Two-mode Dicke model of 2 + 2 qubits with a diamagnetic term

Qubits with Pauli matrices X, Y, Z form groups of N = 2 and 2, and Σₛ sums over group s. They couple to two untruncated modes through q = a + a†, q′ = b + b† and yₛ = ΣₛXᵢ/√Nₛ. In units of a's quantum,
H = a†a + 2.25b†b + 0.5Σ₁Zᵢ + Σ₂Zᵢ + 0.25q² + 0.4qy₁ + 0.4qy₂ + 0.2q′y₂.
Enclose the ground energy E over all spin sectors, and ⟨q²⟩.

Bounds and percentage ranges are rounded outwards (lower ends down, upper ends up), and product states' energies are rounded up. Gaps and percentage errors come from the printed numbers.

With |A|² = A†A, a†a = |a − a†|²/4 + q²/4 − 1/2, so the commuting coordinates x = (q, q′, y₁, y₂) have the potential xᵀKx/4, with K = [2, 0, 0.8, 0.8; 0, 2.25, 0, 0.4; 0.8, 0, 0, 0; 0.8, 0.4, 0, 0]. The qubits' splittings are Δ = 1, 2. If each group were an oscillator (Holstein–Primakoff), the squared frequencies would be the eigenvalues of diag(1, 2.25, 1, 2)(K + diag(0, 0, 1, 2)), so z⁴ − 12.0625z³ + 46.7975z² − 63.155z + 20.0808 = 0 and z ≈ 0.453, 1.96, 4.02, 5.63. The unrounded roots estimate E as (Σ√z − 6.25)/2 − 3 ≈ −2.8998. A product state with ⟨X⟩ = 0, 0, and each mode in its best Gaussian state, gives E ≤ −2.7928. Ritz's method on 4464 permutation-symmetric states about it gives E ≤ −2.8938, a gain of C ≈ 0.101.

From below, subtract |A|²/4 for one operator A on each mode and each qubit, as if the ground state were a Gaussian in x.
For a: A = (a − a†) + 1.327q − 0.013q′ + 0.36y₁ + 0.249y₂. Its commutator leaves (1.327 − 1)/2 = 0.1635.
For b: A = 1.5(b − b†) − 0.02q + 1.493q′ + 0.005y₁ + 0.145y₂. Its commutator leaves (2.2395 − 2.25)/2 = −0.00525.
For a qubit of group 1: A = −icY + 1.049(X − y₁/√2) + (0.344q + 0.003q′ + 0.982y₁ − 0.03y₂)/√2. Its own X has the weight 1.049 + (0.982 − 1.049)/2 = 1.0155, so c = 1/1.0155 ≈ 0.98474 makes the commutator supply 0.5Z. In the sum over the group, Σ(X − y/√N)² = N − y² and its cross terms cancel, so the group costs 2(c² + 1.049²)/4 ≤ 1.0351.
For a qubit of group 2: A = −icY + 1.442(X − y₂/√2) + (0.342q + 0.133q′ − 0.043y₁ + 1.411y₂)/√2. Its own X has the weight 1.442 + (1.411 − 1.442)/2 = 1.4265, so c = 2/1.4265 ≈ 1.40203, and the cost is 2(c² + 1.442²)/4 ≤ 2.0226.
Let W's rows be the linear forms in x that end each A. What is left of K is
K + diag(0, 0, 1.049², 1.442²) − WᵀW = [0.003371, 0.000593, −0.000722, 0.000235; 0.000593, 0.003084, −0.000012, −0.000821; −0.000722, −0.000012, 0.004603, −0.000232; 0.000235, −0.000821, −0.000232, 0.004517].
That is positive semidefinite, with the nonzero pivots 0.0034, 0.0030, 0.0044, 0.0042, so E ≥ 0.1635 − 0.00525 − 1.0351 − 2.0226 = −2.89945.

With more digits, and with parts of W left out:
restriction | lower bound | gap/C | time
no x in the modes' A (adiabatic) | −4.626 | 17 | 20 ms
W diagonal | −3.825 | 9.2 | 20 ms
no q or q′ in the qubits' A | −2.987 | 0.92 | 10 ms
no y in the modes' A | −3.000 | 1.1 | 20 ms
no restriction | −2.8953 | 0.015 | 20 ms
The oscillator estimate is too low by 4.4% to 6.0% of C.

Re-optimized squares give H + 0.05q² ≥ −2.8529 and H − 0.05q² ≥ −2.9413. Subtracting E ≤ −2.8938 and dividing shows 0.818 ≤ ⟨q²⟩ ≤ 0.95 in the ground state, where a's vacuum has 1.

With one thing changed, and C taken afresh in each row:
change | product state's ⟨X⟩ | its energy | oscillator estimate | E | gap/C
mode–qubit couplings × 0.25 | 0, 0 | −2.7928932 | −2.7985317 | [−2.7985228, −2.7985197] | 5.5e-4
× 0.5 | 0, 0 | −2.792893 | −2.816092 | [−2.815927, −2.815877] | 0.0022
× 0.75 | 0, 0 | −2.79289 | −2.84789 | [−2.84688, −2.84656] | 0.0060
× 1.5 | 0.491, 0.292 | −2.804 | unstable | [−3.092, −3.071] | 0.079
× 2 | 0.906, 0.762 | −3.374 | unstable | [−3.672, −3.537] | 0.83
each N × 4 | 0, 0 | −11.79289 | −11.89976 | [−11.89852, −11.89805] | 0.0045
each N × 20 | 0, 0 | −59.79289 | −59.89976 | [−59.89951, −59.89940] | 0.0010